A moment bootstrap for the spinless t–V model on the honeycomb lattice at n = 1/3

Spinless fermions move on an infinite two-dimensional lattice with sites A and B in each cell. Each cell's bonds, with the far end's cell offset in brackets, are A–B, B–A(1,0), B–A(0,1). Each site has three bonds.

  H = Σ_bonds [−t T_ij + V n_i n_j],

with T_ij = c†_i c_j + h.c. and n_i = c†_i c_i. Here t = 1 and V = 0.5. There are n = 1/3 fermions per site, or 2/3 per cell, and e is the ground-state energy per site. Which families of operators raise the lower bound on e most?

Bounds on e are rounded outwards (lower ones down, upper ones up), and a tiny safety margin can shift even round values. Gaps and percentages come from the rounded bounds.

For any operators O_a, the matrix ⟨O_a† O_b⟩ is positive semidefinite. The expectation values (moments) of a ground state averaged over the symmetries of H obey this. So the least energy of all symmetric moments that do, and that have the given density, is a lower bound, which a sum of squares certifies. Sites are named by position, so B10 is site B of cell (1,0). The equation of motion
  [c(A11), H] = −[c(B01) + c(B10) + c(B11)] + 0.5 [n(B01) + n(B10) + n(B11)] c(A11)
suggests which O to try.

Positive density matrices on single bonds, kept throughout, give e ≥ −1.00001. At that optimum the amplitudes g = ⟨c†_i c_j⟩ around a site have Σg² = 3 × 0.333² ≈ 0.333, above Pauli's limit ⟨n⟩(1 − ⟨n⟩) = 0.333 × 0.667 ≈ 0.222. Operators are taken from windows: those of radius 0 to 5, counted in bonds, around the sites A00 B00 A01 hold 3, 8, 17, 28, 43 and 60 sites. Taking as O every c_i and c†_i in the largest window gives −0.66103. With windows of radius 0, 1, 2, 3 and 5 this bound is −1.00001, −0.72302, −0.68190, −0.66906 and −0.66103.

Upper bounds come from trial states. Uncorrelated sites, filled at random, have energy 1/12. A Hartree–Fock state with about equal densities on all sites gives e ≤ −0.60595. Separate strips holding 11/12 of the bonds, in matrix-product states of bond dimension 50, give e ≤ −0.57819. A gap is the distance from a lower bound to −0.60595, relative to the energy 1/12 + 0.60595 ≈ 0.68928 gained over the uncorrelated sites.

Each round now tries every remaining family and keeps the best. One-site operators fill the window of radius 5, and the others that of radius 4, which has 54 bonds. Here a pair i, j is a bond; a triple i, j, k is any three connected sites; l is two bonds from i; ñ_i = n_i − ½. Adjoints are included. The 6-site ρ is the density matrix of the sites B00 A01 B01 A10 B10 A11. A ground state also has ⟨[H, O]⟩ = 0, which is tried for number-conserving O of low degree whose equation needs no new moments. Trials above a size limit were skipped. Each entry is the rise of the rounded lower bound, in percent of the distance 0.05508 from −0.66103 to the upper bound, and 0 stands for anything under 0.05.
family | new moments at first | round 1 | round 2
{n_i, c†_i c_j} | 159 | 0 | 0.5
c_i c_j | 39 | 0 | 0
ñ_i c_j | 220 | 63.3 | kept
c_i c_j c_k | 121 | 0 | 0
c†_i c_l | 236 | 0 | 0
c_i c_l | 121 | 0 | 0
ñ_i c_l | 590 | 0 | not tried
6-site ρ | 62 | 3.0 | 2.1
⟨[H, O]⟩ = 0 | 0 | no equations | 0
Once ñ_i c_j is in, the gain from {n_i, c†_i c_j} grows from 0% to 0.5%.

In the ladder each row adds to those above it. The last columns are some uncertified means at one optimum. Sums and limits use their unrounded values.
added | moments | largest matrix | seconds for this solve alone | lower bound | gap | T_ij | n_i n_j | Σg² | Pauli's limit
bonds only | 3 | 2 | <0.1 | −1.00001 | 57% | 0.667 | 0.000 | 0.333 | 0.222
c_i | 38 | 60 | 0.1 | −0.66103 | 8.0% | 0.441 | 0.000 | 0.146 | 0.222
ñ_i c_j | 258 | 168 | 3 | −0.62618 | 2.9% | 0.434 | 0.034 | 0.142 | 0.222
6-site ρ | 309 | 168 | 3 | −0.62501 | 2.8% | 0.435 | 0.037 | 0.142 | 0.222
all the others at once | 2248 | 363 | 120 | −0.62053 | 2.1% | 0.437 | 0.047 | 0.143 | 0.222

From the bound −0.62501 after round 2, leaving out c_i costs 0.09817; ñ_i c_j costs 0.03437; 6-site ρ costs 0.00117.

The gap 0.01458 of the best bound splits among the terms of H by the difference of their uncertified means:
term | coefficient per site | mean in the bound | in the best trial state | part of the gap
T_ij | −1.5 | 0.4370 | 0.4358 | 0.0018
n_i n_j | 0.75 | 0.0466 | 0.0636 | 0.0128

Result: −0.62053 ≤ e ≤ −0.60595, a gap of 2.1%.